Casimir bounds for Cr₈ as a pair of butterflies linked at the wing tips

All 8 sites are Cr³⁺ (s = 3/2). H = Σ J Sᵢ·Sⱼ over 12 bonds (model values, cm⁻¹):
J = 10 on 1–2, 1–3, 1–4, 2–3, 2–4, 5–6, 5–7, 5–8, 6–7, 6–8
J = 8 on 3–7, 4–8
Bound E₀, the lowest of its 65,536 energies, by splitting H into solvable pieces.

Bounds are rounded outwards (lower ones down, upper ones up). Gaps, the slack and its shares come from the printed numbers.

If H is a sum of pieces, E₀ is at least the sum of their lowest eigenvalues. S(A) sums the spins on the sites A, so S(A)² = Σ s(s+1) + 2Σ Sᵢ·Sⱼ. Two such spins of sizes a and b, coupled to c (written a ⊗ b → c), have S(A)·S(B) = [c(c+1) − a(a+1) − b(b+1)]/2. Images are under the 16 symmetries generated by (5 6), (3 4)(7 8), (1 2) and (1 5)(2 6)(3 7)(4 8).

Minimizing each bond, E₀ ≥ −10×10×(3/2)×(3/2 + 1) − 2×8×(3/2)×(3/2 + 1) = −435. That would need S₁·S(2,3,4) = −3×3.75 = −11.25, below its minimum −8.25.

A star is a site with some of its neighbours. A linear program shares the couplings among stars:
  5 S₁·S(2,3,4) ≥ −5×(3/2)×(9/2 + 1) = −41.25; likewise S₂·S(1,3,4), S₅·S(6,7,8) and S₆·S(5,7,8)
  4 S₃·S(1,2,7) ≥ −4×(3/2)×(9/2 + 1) = −33; likewise S₄·S(1,2,8), S₇·S(3,5,6) and S₈·S(4,5,6)
  S₁·S(3,4) ≥ −(3/2)×(3 + 1) = −6; likewise S₂·S(3,4), S₅·S(7,8) and S₆·S(7,8)
Pairs in several pieces get their full J: 2×5 = 10 on 1–2; 5 + 4 + 1 = 10 on 1–3; 2×4 = 8 on 3–7 (and pairs equivalent by symmetry). So E₀ ≥ −4×41.25 − 4×33 − 4×6 = −321. No weights do better: ⟨Sᵢ·Sⱼ⟩ = −2.25 on 1–2, 3–7, 4–8, 5–6; −3 on 1–3, 1–4, 2–3, 2–4, 5–7, 5–8, 6–7, 6–8 obeys all such inequalities at this energy. But it makes S(1,2,3)² = 11.25 + 2×(−2.25 − 2×3) = −5.25, below its minimum 0.75.

Adding triangles:
  4 S₃·S(1,2,7) ≥ −4×(3/2)×(9/2 + 1) = −33; likewise S₄·S(1,2,8), S₇·S(3,5,6) and S₈·S(4,5,6)
  S₁·S(3,4) ≥ −(3/2)×(3 + 1) = −6; likewise S₂·S(3,4), S₅·S(7,8) and S₆·S(7,8)
  2.5 S(1,2,3)² ≥ 2.5×(1/2)×(3/2) = 1.875; likewise S(1,2,4)², S(5,6,7)² and S(5,6,8)²
Pairs in several pieces get their full J: 2×5 = 10 on 1–2; 5 + 4 + 1 = 10 on 1–3; 2×4 = 8 on 3–7 (and pairs equivalent by symmetry). Subtract the squares' s(s+1) terms, 30×3.75 = 112.5. So E₀ ≥ −4×33 − 4×6 + 4×1.875 − 112.5 = −261. Bicliques such as S(1,2)·S(3,4) gain nothing.

S(A)², S(B)² and S(A)·S(B) commute, so mixed pieces are solvable too, bonded or not:
  6 S(1,2)·S(3,4) + 4 S(1,2)² is least at 3 ⊗ 3 → 0: 6×(−12) + 4×12 = −24 [2 images]
  4 S₃·S(1,2,7) + 0.5 S(1,2,7)² is least at 3/2 ⊗ 9/2 → 3: 4×(−8.25) + 0.5×24.75 = −20.625 [4 images]
  −S₁·S₇ ≥ −(3/2)×(3/2) = −2.25; likewise S₁·S₈, S₂·S₇, S₂·S₈, S₃·S₅, S₃·S₆, S₄·S₅ and S₄·S₆
Pairs in several pieces get their full J: 8 + 2×1 = 10 on 1–2; 6 + 4 = 10 on 1–3; 1 − 1 = 0 on 1–7; 2×4 = 8 on 3–7 (and pairs equivalent by symmetry). Subtract the squares' s(s+1) terms, 22×3.75 = 82.5. So E₀ ≥ −2×24 − 4×20.625 − 8×2.25 − 82.5 = −231.

Any state's mean energy bounds E₀ from above. A collinear state with 3, 4, 5, 6 down frustrates 1–2, 5–6 and gives −8×22.5 − 2×18 + 2×22.5 = −171. In a coupled state Sᵢ acts as gᵢS(A) (projection theorem), with g = 1 at first. Joining A to B adds the energy K times the product S(A)·S(B), where K = Σ J gᵢgⱼ over the bonds between them:
  Align S(3,4) to 3: g = 1/2.
  Align S(7,8) to 3: g = 1/2.
  S₁ with S(3,4), 3/2 ⊗ 3 → 3/2: product (3.75 − 3.75 − 12)/2 = −6, K = 2×10×(1/2) = 10, energy −60; g scales by (3.75 − 6)/3.75 = −3/5 and 8/5.
  S(1,3,4) with S₆, 3/2 ⊗ 3/2 → 3: product (12 − 3.75 − 3.75)/2 = 2.25, K = 0, energy 0; g scales by 1/2 and 1/2.
  S₅ with S(7,8), 3/2 ⊗ 3 → 3/2: product (3.75 − 3.75 − 12)/2 = −6, K = 2×10×(1/2) = 10, energy −60; g scales by (3.75 − 6)/3.75 = −3/5 and 8/5.
  S₂ with S(5,7,8), 3/2 ⊗ 3/2 → 3: product (12 − 3.75 − 3.75)/2 = 2.25, K = 0, energy 0; g scales by 1/2 and 1/2.
  S(1,3,4,6) with S(2,5,7,8), 3 ⊗ 3 → 0: product (0 − 12 − 12)/2 = −12, K = 2×10×(−3/10)×(1/2) + 4×10×(2/5)×(1/2) + 2×8×(2/5)×(2/5) = 7.56, energy −90.72.
So E₀ ≤ −2×60 − 90.72 = −210.72, with S = 0.

method | certified E₀ | relative gap to −219.34
12 bonds | ≥ −435.00 | 98.3%
+ 32 stars | ≥ −321.00 | 46%
+ 4 triangles | ≥ −261.00 | 19%
+ 2 bicliques | ≥ −261.00 | 19%
14 pieces as above | ≥ −231.00 | 5.3%
SDP, ⟨O†O⟩ ≥ 0 for O linear in the spins (7 moments, <0.1 s) | ≥ −285.01 | 30%
SDP, O quadratic (67 moments, <0.1 s) | ≥ −220.71 | 0.62%
collinear | ≤ −171.00 | 22%
coupled | ≤ −210.72 | 3.9%
matrix-product state (16 multiplets kept, S = 0, 0.6 s) | ≤ −219.34 | 0

Uncertified ⟨Sᵢ·Sⱼ⟩, averaged over images, in the matrix-product state (coupled state in brackets): 2.25 (1.80) on 1–2, −2.85 (−2.70) on 1–3, −2.25 (−1.92) on 3–7. The last split's slack, −219.34 + 231 = 11.66, divides among its pieces by how far their means in that state (from unrounded correlations) exceed their minima:
piece | mean | minimum | share with images
6 S(1,2)·S(3,4) + 4 S(1,2)² | −20.48 | −24 | 60%
−S₁·S₇ | −1.95 | −2.25 | 21%
4 S₃·S(1,2,7) + 0.5 S(1,2,7)² | −20.08 | −20.625 | 19%